Free energy of the two-species Widom–Rowlinson gas on a two-dimensional net with coordination 4 and 6

The infinite net has sites A, B, C and D in each cell (x,y). The bonds are A–A(0,1), A–C(−1,0), A–C(−1,−1), A–D, A–D(0,−1), B–B(0,1), B–C, B–D(0,−1), C–C(0,1), C–D, D–D(0,1) and their translates, where a bare letter means cell 0. Each site is empty (0, with n = 0) or holds a particle a or b (n = 1). cᵢⱼ is 1 for two particles of different species and otherwise 0. The Boltzmann weight has a factor (1 − cᵢⱼ) for each bond and (1/3)^nᵢ for each site. Z sums these weights on a box of N sites with free boundaries. Bound p = lim (ln Z)/N, which is −βf per site.

Bounds are rounded outwards (lower ones down, upper ones up). Gaps and percentages come from the printed numbers.

Give the states 0, a, b independent probabilities (3/4, 1/4, 0) on every site, which breaks no exclusion. By Gibbs–Bogoliubov, p is at least any state's entropy plus its mean log weight, here 0.5623 + (1/4) ln(1/3), so p ≥ 0.2876.

Order the sites by y, then x, then letter, and write the weight as a product of one factor W per site, which depends on that site and on a few earlier ones, its shield. Summing over the last site turns its W into a number R(shield), and so on backwards, so each site multiplies Z by between min R and max R. Moving a positive factor from some sites in one W to their translates in another leaves p unchanged, and can make R more even. Each site is numbered 0, and its shield 1, 2, … is the first k of its list, but always includes those before the semicolon, with which it interacts.
A: C(−1,0), D(0,−1), A(0,−1), C(−1,−1); C(0,−1), D(−1,0), B(0,−1), D(1,−1), A(1,−1)
B: D(0,−1), B(0,−1); C(0,−1), A, D(1,−1), A(1,−1), C(−1,0), C(1,−1), D(−1,0)
C: B, C(0,−1); D(1,−1), A, A(1,−1), D(0,−1), C(−1,0), C(1,−1), B(1,−1)
D: C, A, D(0,−1); C(−1,0), B, D(−1,0), B(−1,0), D(1,−1), A(1,−1)
Shield states are listed up to permuting the species. States that break an exclusion within the shield cannot occur, and are left out.

With nothing moved, only the sites that interact with site 0 matter.
A: With the exclusion already obeyed on 2–3, 1–4 and 3–4, W = (1 − c₀₁)(1 − c₀₂)(1 − c₀₃)(1 − c₀₄) · (1/3)^n₀, so R(0000) = 1 + 2×1/3 = 5/3, R(0a0b) = R(a0b0) = R(ab00) = R(ab0a) = R(abb0) = 1, and otherwise R = 4/3.
B: W = (1 − c₀₁)(1 − c₀₂) · (1/3)^n₀, so R(00) = 1 + 2×1/3 = 5/3, R(0a) = R(a0) = R(aa) = 1 + 1/3 = 4/3, R(ab) = 1.
C: W = (1 − c₀₁)(1 − c₀₂) · (1/3)^n₀, so R(00) = 1 + 2×1/3 = 5/3, R(0a) = R(a0) = R(aa) = 1 + 1/3 = 4/3, R(ab) = 1.
D: With the exclusion already obeyed on 2–3, W = (1 − c₀₁)(1 − c₀₂)(1 − c₀₃) · (1/3)^n₀, so R(000) = 1 + 2×1/3 = 5/3, R(a0b) = R(ab0) = R(abb) = 1, and otherwise R = 4/3.
Hence 1 × 1 × 1 × 1 ≤ e^(4p) ≤ 5/3 × 5/3 × 5/3 × 5/3, and 0.000 ≤ p ≤ 0.511.

At k = 2, move factors from 3 of A to 0 of A; 2 of A to 0 of D; 1 of B to 0 of D; 1 of C to 0 of B; 1 of D to 0 of C and 2,3 of A to 0,2 of D.
A: With the exclusion already obeyed on 2–3, 1–4 and 3–4, W = (1 − c₀₁)(1 − c₀₂)(1 − c₀₃)(1 − c₀₄) · (1/3)^n₀ · (4/5)^(n₀ − n₂ + n₂n₃ − n₃), so R(0000) = 1 + 2×4/15 = 23/15, R(000a) = R(a000) = R(a00a) = 1 + 4/15 = 19/15, R(0a0b) = R(a0b0) = R(ab00) = R(ab0a) = R(abb0) = 5/4, and otherwise R = 19/12.
B: W = (1 − c₀₁)(1 − c₀₂) · (1/3)^n₀ · (5/4)^n₁ · (3/4)^n₀, so R(00) = 1 + 2×1/4 = 3/2, R(0a) = R(ab) = 1 + 1/4 = 5/4, R(a0) = R(aa) = 5/4 + 5/16 = 25/16.
C: W = (1 − c₀₁)(1 − c₀₂) · (1/3)^n₀ · (4/3)^n₁ · (4/5)^n₀, so R(00) = 1 + 2×4/15 = 23/15, R(0a) = 1 + 4/15 = 19/15, R(a0) = R(aa) = 4/3 + 16/45 = 76/45, R(ab) = 4/3.
D: With the exclusion already obeyed on 2–3, W = (1 − c₀₁)(1 − c₀₂)(1 − c₀₃) · (1/3)^n₀ · (4/5)^(2n₀ − n₀n₂ − n₁), so R(000) = 1 + 2×16/75 = 107/75, R(00a) = 1 + 16/75 = 91/75, R(0a0) = R(0aa) = 1 + 4/15 = 19/15, R(a00) = R(a0a) = 5/4 + 4/15 = 91/60, R(a0b) = R(ab0) = R(abb) = 5/4, R(aa0) = R(aaa) = 5/4 + 1/3 = 19/12.
Hence 5/4 × 5/4 × 19/15 × 91/75 ≤ e^(4p) ≤ 19/12 × 25/16 × 76/45 × 19/12, and 0.219 ≤ p ≤ 0.473.

Next, arbitrary moved factors are optimized for each side separately, the lower one by a local search. The upper bound is then the Markov entropy decomposition, which replaces the entropy per site by that of a site given its shield. Gaps are relative to Δ ≈ 0.369, the midpoint of the best bounds.
k | shield states | p ≥ | p ≤ | gap/Δ | time
2 | 42 | 0.347 | 0.415 | 18% | 0.3 s
3 | 55 | 0.351 | 0.404 | 14% | 0.4 s
4 | 109 | 0.357 | 0.395 | 10% | 0.5 s
5 | 239 | 0.364 | 0.378 | 3.8% | 0.7 s
6 | 489 | 0.3675 | 0.3716 | 1.1% | 2 s
7 | 1,188 | 0.3686 | 0.3704 | 0.49% | 6 s
8 | 3,211 | 0.3689 | 0.3701 | 0.33% | 42 s
9 | 7,326 | 0.36908 | 0.36989 | 0.22% | 41 s

The Bethe approximation, 0.3656, lies 0.94% of Δ below the best lower bound. At k = 6, the upper bound is 0.511 with nothing moved, 0.4374 with one-site factors, 0.3748 with pairs, 0.3720 with triples and 0.3716 with four-site factors, as with all factors.

The local distribution that attains the k = 9 upper bound has, uncertified, ⟨nᵢ⟩ = 0.246, against 0.250 in the product state. With the weight (1/3)^(nᵢ) changed to w^(nᵢ), w = 10/33 gives p ≤ 0.34698 and w = 11/30 gives p ≤ 0.39396. As p is convex in ln w, with slope ⟨nᵢ⟩, chords to p ≥ 0.36908 prove 0.231 ≤ ⟨nᵢ⟩ ≤ 0.262, averaged over sites. For the entropy s = p − ⟨nᵢ⟩ ln(1/3) that means 0.622 ≤ s ≤ 0.658, out of ln 3 = 1.099.